Second-order bounds on the dipole moment μ_y of malonaldehyde enol

Malonaldehyde enol, C₃H₄O₂, has the SMILES O/C=C\C=O, whose order numbers its heavy atoms. It is held planar, with these (y, z) in Å: O1 (1.24, 1.24), C2 (−0.08, 1.16), C3 (−0.78, −0.01), C4 (−0.06, −1.26), O5 (1.18, −1.35), H on O1 (1.58, 0.29). The other hydrogens lie on the outer bisectors, with C–H = 1.09 Å. Ĥ is the Coulomb Hamiltonian of 6 π electrons (32 more are frozen) in 5 orbitals: π₁² π₂² π₃² of Hartree–Fock (RHF) in cc-pVDZ, and the 2 virtual π combinations closest to the STO-3G space. Its rounded integrals define a finite-basis problem, not the continuum one. Energies are in Eh, with totals counted from E(RHF) = −265.654 Eh. The Fock levels are π₁ −0.599 (59% on O1), π₂ −0.532 (52% on O5), π₃ −0.361 (53% on C3), π₄ 0.168 (37% on C2) and π₅ 0.351 (34% on C3). Percentages are uncertified weights of orbitals on atoms and, below, of vectors in excitations i → a of the RHF determinant (only the largest are listed).

ψ is the lowest of 50 ¹A′ states (in Cs), and A is the dipole moment μ_y, Σqy over all charges q, about the centre of nuclear charge (in D). Operators are projected on these states. Enclose ⟨A⟩ in ψ with a width quadratic in the error of the trial states φ: Ritz vectors in the Hartree–Fock determinant's Krylov spaces. A sharp floor under the second level may be used. Bounds are rounded outwards. Widths are taken from the printed bounds; other table entries, intermediate steps and diagnostics use unrounded values.

As exceptions, shares of the width and ratios quoted in the text come from the printed numbers. The bound s on the sine of φ's angle to ψ is rounded up.

The one-electron matrix of A has the rounded eigenvalues −4.35, −4.03, 1.77, 2, 5.34, and the frozen electrons add 1.65. Filling the unrounded ones from either end with 3 pairs gives A₋ = −11.6 ≤ A ≤ A₊ = 19.9. The second ¹A′ level (87% π₃ → π₄), rounded down, is β = 0.251. A verified Cholesky factorization of Ĥ − β plus a rank-one term proves that only ψ lies below it (this step needs the whole matrix, and is not timed below). Let E and a be the means in φ, r = (Ĥ − E)φ, σ = ‖r‖ and f = (A − a)φ. By Temple and Eckart, the sine of φ's angle to ψ is at most s = σ/√(σ² + (β − E)²).

For x ⊥ φ, subtracting [Ĥ, |x⟩⟨φ| − |φ⟩⟨x|] from A leaves ⟨A⟩ unchanged since ψ is an eigenstate (the hypervirial theorem). In φ, the mean becomes a′ = a − 2⟨r, x⟩ and the spread ρ = ‖f − Kx‖, where K is Ĥ − E projected off φ. Splitting ψ along and across φ then puts ⟨A⟩ between a′ ∓ 2sρ + s²(A∓ − a′ ∓ 2σ‖x‖), and solving Kx ≈ f removes the term linear in s.

Krylov 6 has E = −0.0416 and σ = 0.005839, so s = 0.005839/√(0.005839² + 0.2926²) ≈ 0.0200. It has a = −2.6250, ‖f‖ = 4.407 and ⟨r, f⟩ = 0.00765. On f, K has mean 0.48733 and root mean square 0.49292, so the best multiple is x = (0.48733/0.49292²) f = 2.01 f, with ρ = 4.407×√(1 − (0.48733/0.49292)²) ≈ 0.662. With x minimizing ρ among m vectors f, Kf, …:
m | ms | ρ | ‖x‖ | a′ | 2sρ | lower | upper
0 | – | 4.41 | 0 | −2.6250 | 0.176 | −2.81 | −2.44
1 | 0.2 | 0.662 | 8.84 | −2.6557 | 0.0264 | −2.686 | −2.620
2 | 0.5 | 0.201 | 9.14 | −2.6554 | 0.00802 | −2.668 | −2.638
4 | 0.8 | 0.0536 | 9.19 | −2.6551 | 0.00214 | −2.661 | −2.643
8 | 1 | 0.00315 | 9.20 | −2.6555 | 0.000126 | −2.660 | −2.646
16 | 2 | 5.61×10⁻⁶ | 9.20 | −2.6555 | 2.24×10⁻⁷ | −2.660 | −2.646

At m = 8 the bounds are −2.6555 − 0.000126 − 0.000398×(8.94 + 0.11) and −2.6555 + 0.000126 + 0.000398×(22.56 + 0.11). The two terms in ρ are then 1.8% of the width, against 95% at m = 0. The last x is 46% π₂ → π₄ and 39% π₃ → π₅, and its largest contributions to a′ − a are −0.022 (π₂ → π₄), −0.0031 (π₁ → π₅) and 0.0029 (π₃ → π₅).

Diagonalization gives −2.65546, from which these errors are counted. Each row uses the first m within 15% of its best width, and the last column divides its width by 0.344, the distance from RHF's −2.999 to the uncertified true −2.655 (A₋ or A₊ marks a bound no better than that):
φ | dimension | σ | s | error of a | of the last a′ | width at m = 0 | m used | lower | upper | relative width
RHF | 1 | 0.193 | 0.610 | −0.34 | −0.0054 | 24 | 2 | −9 | 9 | 52
Krylov 2 | 2 | 0.0649 | 0.221 | −0.24 | −0.0036 | 5.5 | 4 | −3.2 | −1.4 | 5.2
Krylov 4 | 4 | 0.0243 | 0.0830 | −0.045 | −0.00083 | 1.7 | 4 | −2.73 | −2.48 | 0.73
Krylov 6 | 6 | 0.00584 | 0.0200 | 0.030 | −7.5×10⁻⁵ | 0.37 | 8 | −2.660 | −2.646 | 0.041
Krylov 8 | 8 | 0.00147 | 0.00502 | 0.0070 | −6.3×10⁻⁶ | 0.090 | 8 | −2.65573 | −2.65486 | 0.0025

From Krylov 2 to Krylov 8, s falls 44-fold, the plain width 61-fold and the corrected one 2100-fold. The RHF value, −2.999045, is first excluded by Krylov 4, and Krylov 8 proves that correlation in this space raises ⟨A⟩ by 0.34331 to 0.34419 D. ⟨A⟩ is negative, as Krylov 2 is the first to prove. Of the uncertified shift, 0.344, changes of occupation (chiefly π₁ −0.012, π₂ −0.043, π₃ −0.046, π₄ +0.064 and π₅ +0.039) supply 0.161. The other 0.183 is off-diagonal, A_pq times the density matrix, with its largest terms from π₂–π₄ (2×2.43×0.0481 ≈ 0.23) and π₁–π₃ (2×3.13×(−0.00980) ≈ −0.061).

Changing C4–O5 from 1.24 Å (moving its two sides rigidly), with new orbitals, Krylov 8 gives:
C4–O5 | RHF | range | s | m | ρ | a′ | lower | upper
1.10 Å | −2.1 | [−10.6, 19.7] | 0.0033 | 8 | 0.0025 | −1.97231 | −1.97243 | −1.97206
1.40 Å | −3.91 | [−12.3, 20.6] | 0.0090 | 16 | 1.1×10⁻⁵ | −3.3093 | −3.3101 | −3.3073
1.50 Å | −4.42 | [−12.5, 21.3] | 0.013 | 16 | 2.2×10⁻⁵ | −3.7601 | −3.7614 | −3.7563

So ⟨A⟩ falls at each step from 1.10 Å to 1.50 Å.